Spectral gap of a quantum graph with ten vertices and 14 wires

The wires are AF, BH, BI, CD, CE, CF, DG, EG, EJ, FH of length 1; AB, AC, DH, GH of length 3. The Hamiltonian is −d²/dx², with ψ continuous and outgoing slopes that add up to zero at each vertex, so λ₁ = 0. Bound the gap λ₂. Which wire's length matters most?

Bounds are rounded outwards (lower ones down, upper ones up). Percentages and ratios come from the printed bounds.

Cutting BI or EJ disconnects the graph, so rearrangement compares it only with an interval of the same length 22 (Nicaise): λ₂ ≥ π²/484 ≥ 0.0203.

From above, take ψ linear on each wire, with A = 3, B = 7, C = −3, D = −4, E = −6, F = 1, G = −5, H = 2, I = 8, J = −7.

wire | ℓ | ∫ψ′² | ∫ψ | ∫ψ²
AB | 3 | 16/3 | 15 | 79
AC | 3 | 12 | 0 | 9
AF | 1 | 4 | 2 | 13/3
BH | 1 | 25 | 9/2 | 67/3
BI | 1 | 1 | 15/2 | 169/3
CD | 1 | 1 | −7/2 | 37/3
CE | 1 | 9 | −9/2 | 21
CF | 1 | 16 | −1 | 7/3
DG | 1 | 1 | −9/2 | 61/3
DH | 3 | 12 | −3 | 12
EG | 1 | 1 | −11/2 | 91/3
EJ | 1 | 1 | −13/2 | 127/3
FH | 1 | 1 | 3/2 | 7/3
GH | 3 | 49/3 | −9/2 | 19
all | 22 | 317/3 | −5/2 | 333

With its mean removed, λ₂ ≤ (317/3)/(333 − (−5/2)²/22) = 27896/87837 ≤ 0.3176.

On all such functions, ∫ψ′² − 0.3∫ψ² has the diagonal (0.9667, 1.833, 2.733, 1.833, 2.7, 2.7, 1.833, 1.867, 0.9, 0.9) and the off-diagonals −1.05 for ℓ = 1 and −0.4833 for ℓ = 3. Of its pivots 0.967, 1.59, 2.45, 1.38, 2.11, −0.508, 2.75, 4.15, 0.306, 0.102, one is negative, so these functions' gap exceeds 0.3. The rest of a general ψ vanishes at the vertices, adds its energy without a cross term, and costs at least π²/9. By Cauchy–Schwarz, 1/λ₂ ≤ 1/0.3 + 9/π², so λ₂ ≥ 0.2355. Dividing the wires into equal elements, the same two arguments give:

length | nodes | lower | upper | width/upper | time
1 | 18 | 0.2858 | 0.2944 | 2.9% | 1 ms
1/2 | 40 | 0.2870 | 0.2892 | 0.76% | 3 ms
1/4 | 84 | 0.28731 | 0.28784 | 0.18% | 5 ms
1/8 | 172 | 0.28738 | 0.28752 | 0.049% | 20 ms

On a wire of length ℓ, a solution of energy k² is fixed by its end values, which allows an exact count. The number of levels below k² is Σ⌊kℓ/π⌋ plus the number of negative Gaussian pivots of the vertex matrix with diagonal Σ cot kℓ and off-diagonals −1/sin kℓ.

Here every kℓ is below π, so only the pivots count.

k | pivots, A to J | count
0.5361 | 1.61, 2.71, 4.25, 2.43, 3.81, −3.00, 2.52, 6.37, 0.506, 1.5×10⁻⁵ | 1
0.53611 | 1.61, 2.71, 4.25, 2.43, 3.81, −3.00, 2.52, 6.37, 0.505, −0.00017 | 2

The count alone gives 0.287403 ≤ λ₂ ≤ 0.287414, and its lower bound is 14 times the first one.

Shortening a wire cannot lower λ₂. Here each in turn loses a length of 1/2.

wire | trial ψ at its vertices | new λ₂ ≥ | new λ₂ ≤ | change of midpoint
GH | −5, 2 | 0.29860 | 0.29861 | +3.9%
AC | 3, −3 | 0.29507 | 0.29508 | +2.7%
DH | −4, 2 | 0.29480 | 0.29481 | +2.6%
BH | 7, 2 | 0.32693 | 0.32694 | +14%
AB | 3, 7 | 0.30864 | 0.30865 | +7.4%
CF | −3, 1 | 0.30901 | 0.30902 | +7.5%
CE | −3, −6 | 0.30534 | 0.30535 | +6.2%
AF | 3, 1 | 0.29839 | 0.29840 | +3.8%
BI | 7, 8 | 0.30540 | 0.30541 | +6.3%
CD | −3, −4 | 0.29479 | 0.29480 | +2.6%
DG | −4, −5 | 0.29754 | 0.29755 | +3.5%
EG | −6, −5 | 0.29881 | 0.29882 | +4.0%
EJ | −6, −7 | 0.30058 | 0.30059 | +4.6%
FH | 1, 2 | 0.28853 | 0.28854 | +0.39%

Among these, the largest rise is 14%, for BH.